Weighted cluster bounds for the spinless model with two repulsions on the two-leg ladder at n = 1/2

Spinless fermions move on an infinite one-dimensional lattice with sites A and B in each cell. Each cell's bonds, with the far end's cell offset in brackets, are of three types:
  α (legs): A–A(1), B–B(1), with t = 1, V = 1
  β (rungs): A–B, with t = 1, V = 1
  γ (farther pairs): A–B(1), B–A(1), with t = 0, V = 0.75
Each site has five bonds.

  H = Σ_bonds [−t T_ij + V q_i q_j],

with T_ij = c†_i c_j + h.c. and q_i = n_i − ½. There are n = 1/2 fermions per site, or 1 per cell, and e is the ground-state energy per site. How well do clusters of 2 to 14 sites bound e from below?

Bounds are rounded outwards (lower ones down, upper ones up). Unless stated otherwise, gaps and percentages come from the printed numbers.

Single bonds. First write H as a sum of two-site operators h.
  α, 2 per cell: h = −T_12 + q_1 q_2. With N = 0 to 2 fermions the lowest levels are 0.25, −1.25 and 0.25.
  β, 1 per cell: the same h as α.
  γ, 2 per cell: h = 0.75 q_1 q_2. The levels are 0.1875, −0.1875 and 0.1875.
The minima add, so e ≥ [2 × (−1.25) − 1.25 + 2 × (−0.1875)]/2 = −2.0625.

Upper bounds come from trial states. Uncorrelated sites, filled at random, have energy 0. A Hartree–Fock state in a doubled cell (densities that differ by up to 0.14 on equivalent sites) gives e ≤ −0.8094. Matrix-product states of bond dimension 16, 40 and 100 give e ≤ −0.8171, −0.8201 and −0.8207. A gap is the distance from a lower bound to −0.8207, relative to the energy 0.8207 gained over the uncorrelated sites.

Anderson's clusters. Averaging a ground state over the lattice's symmetries keeps its energy and gives equivalent terms equal means. All sites are equivalent. So if a cluster operator h has the same total coefficient, for each type of term, as one cell of H, then 2e = ⟨h⟩, which is at least the lowest level λ of h over all sectors of particle number. Particle–hole symmetry makes a chemical potential unnecessary. A cluster's means refer to the lowest state of h, or to a mixture if there are several. The table gives the lower bound on e when each total is shared equally, and when the shares are optimized. Sites are named by position, so B1 is site B of cell 1.
row | sites | shape | bonds | largest sector | equal weights | optimized | gap | seconds
(a) | A0 B0 A1 | triangle | 1α 1β 1γ | 3 | −1.3479 | −1.3479 | 64% | <0.1
(b) | A0 B0 A1 B1 | complete graph | 2α 2β 2γ | 6 | −1.2520 | −1.2520 | 53% | <0.1
(c) | A0 B0 A1 B1 A2 | five triangles | 3α 2β 3γ | 10 | −1.0266 | −0.9602 | 17% | <0.1
(d) | A0 B0 A1 B1 A2 B2 | eight triangles | 4α 3β 4γ | 20 | −1.0253 | −0.9596 | 17% | <0.1
(e) | A0 B0 A1 B1 A2 B2 A3 | nine triangles | 5α 3β 5γ | 35 | −0.9607 | −0.9085 | 11% | 0.1
(f) | A0 B0 A1 B1 A2 B2 A3 B3 | twelve triangles | 6α 4β 6γ | 70 | −0.9131 | −0.8711 | 6.1% | <0.1
(g) | A0 B0 A1 B1 A2 B2 A3 B3 A4 | 13 triangles | 7α 4β 7γ | 126 | −0.9206 | −0.8703 | 6.0% | 0.4
(h) | A0 B0 A1 B1 A2 B2 A3 B3 A4 B4 | 16 triangles | 8α 5β 8γ | 252 | −0.9206 | −0.8679 | 5.8% | 0.2
(i) | A0 B0 A1 B1 A2 B2 A3 B3 A4 B4 A5 B5 | 20 triangles | 10α 6β 10γ | 924 | −0.8994 | −0.8511 | 3.7% | 0.7
(j) | A0 B0 A1 B1 A2 B2 A3 B3 A4 B4 A5 B5 A6 B6 | 24 triangles | 12α 7β 12γ | 3432 | −0.8747 | −0.8399 | 2.3% | 2
With equal weights (g) and (h) each lose to some smaller cluster. Optimized, (f) with 8 sites beats every equal-weight row.

Number the sites as listed, from 1. Row (c) has bonds α 13 24 35, β 12 34, γ 14 23 45. Its optimized weights round to
  h = −1.5 T_13 − 0.21 T_24 − 0.29 T_35 − 0.32 T_12 − 0.68 T_34 − 0.62 q_1 q_3 + 0.38 q_2 q_4 + 2.24 q_3 q_5 + 0.04 q_1 q_2 + 0.96 q_3 q_4 + 0.1 q_1 q_4 + 1.04 q_2 q_3 + 0.36 q_4 q_5.
With 0, 1, 2, … fermions the lowest levels are about 1.12, −1.73, −1.922, −1.922, −1.73, 1.12. The proved minimum gives e ≥ −1.9224/2 = −0.9612. A separate certificate, not shown, has less rounded coefficients, and its own minimum over all particle numbers gives −0.9602.

Row (d) has bonds α 13 24 35 46, β 12 34 56, γ 14 23 36 45. Its optimized weights round to
  h = −2(T_13 + T_24 + T_35 + T_46)/4 − 0.33(T_12 + T_56)/2 − 0.67 T_34 + 2(q_1 q_3 + q_2 q_4 + q_3 q_5 + q_4 q_6)/4 − 0.01(q_1 q_2 + q_5 q_6)/2 + 1.01 q_3 q_4 + 1.5(q_1 q_4 + q_2 q_3 + q_3 q_6 + q_4 q_5)/4.
The levels are about 1.12, −1.21, −1.81, −1.919, −1.81, −1.21, 1.12. The proved minimum gives e ≥ −1.9192/2 = −0.9596.

Row (g) has bonds α 13 24 35 46 57 68 79, β 12 34 56 78, γ 14 23 36 45 58 67 89. In its certificate, h is the sum over rows of the coefficient times the average of the operators.
operators | equal share | mean at equal shares (uncertified) | optimized coefficient, rounded
T_ij on α bonds, total −2:
  T_13 | 1/7 | 0.55 | −0.29
  T_24 | 1/7 | 0.68 | −0.26
  T_35 | 1/7 | 0.75 | −0.43
  T_46 | 1/7 | 0.54 | −0.43
  T_57 | 1/7 | 0.33 | −0.32
  T_68 | 1/7 | 0.67 | −0.27
  T_79 | 1/7 | 0.86 | 0
T_ij on β bonds, total −1:
  T_12 | 1/4 | 0.53 | −0.13
  T_34 | 1/4 | 0.10 | −0.36
  T_56 | 1/4 | 0.28 | −0.37
  T_78 | 1/4 | 0.34 | −0.14
q_i q_j on α bonds, total 2:
  q_1 q_3 | 1/7 | −0.10 | 0.23
  q_2 q_4 | 1/7 | −0.12 | 0.25
  q_3 q_5 | 1/7 | −0.15 | 0.51
  q_4 q_6 | 1/7 | −0.10 | 0.43
  q_5 q_7 | 1/7 | −0.05 | 0.21
  q_6 q_8 | 1/7 | −0.13 | 0.28
  q_7 q_9 | 1/7 | −0.19 | 0.09
q_i q_j on β bonds, total 1:
  q_1 q_2 | 1/4 | −0.09 | 0.01
  q_3 q_4 | 1/4 | −0.002 | 0.46
  q_5 q_6 | 1/4 | −0.02 | 0.46
  q_7 q_8 | 1/4 | −0.03 | 0.07
q_i q_j on γ bonds, total 1.5:
  q_1 q_4 | 1/7 | 0.01 | 0.16
  q_2 q_3 | 1/7 | 0.003 | 0.16
  q_3 q_6 | 1/7 | −0.01 | 0.36
  q_4 q_5 | 1/7 | 0.0008 | 0.39
  q_5 q_8 | 1/7 | −0.01 | 0.19
  q_6 q_7 | 1/7 | −0.01 | 0.16
  q_8 q_9 | 1/7 | −0.01 | 0.08
The levels are about 1.12, −0.59, −1.25, −1.702, −1.742, −1.742, −1.702, −1.25, −0.59, 1.12. The proved minimum gives e ≥ −1.7425/2 ≥ −0.8713. A separate certificate with less rounded coefficients gives −0.8703. Equal weights let ⟨T_79⟩ exceed ⟨T_57⟩ by 0.53, and the optimum brings both to about 0.62.

Reweighting (g) gains 0.0503, or 50% of its gap at equal weights. By the unrounded bounds of separate runs, reweighting only T_ij gives 91% of that gain and only q_i q_j gives 66%.

The gap 0.0496 of (g) splits among the terms of H by the difference of their uncertified means:
term | coefficient per site | mean in the bound | in the best trial state | part of the gap
T_ij on α bonds | −1 | 0.6162 | 0.5625 | 0.054
T_ij on β bonds | −0.5 | 0.2532 | 0.2874 | −0.017
q_i q_j on α bonds | 1 | −0.1143 | −0.0988 | 0.016
q_i q_j on β bonds | 0.5 | −0.0225 | −0.0299 | −0.004
q_i q_j on γ bonds | 0.75 | −0.0027 | −0.0010 | 0.001

Result: −0.8399 ≤ e ≤ −0.8207, a gap of 2.3%. The lower bound comes from row (j), by a separate certificate that is not shown. The best mean-field energy found, −0.8094, is too high by 0.0113 to 0.0305.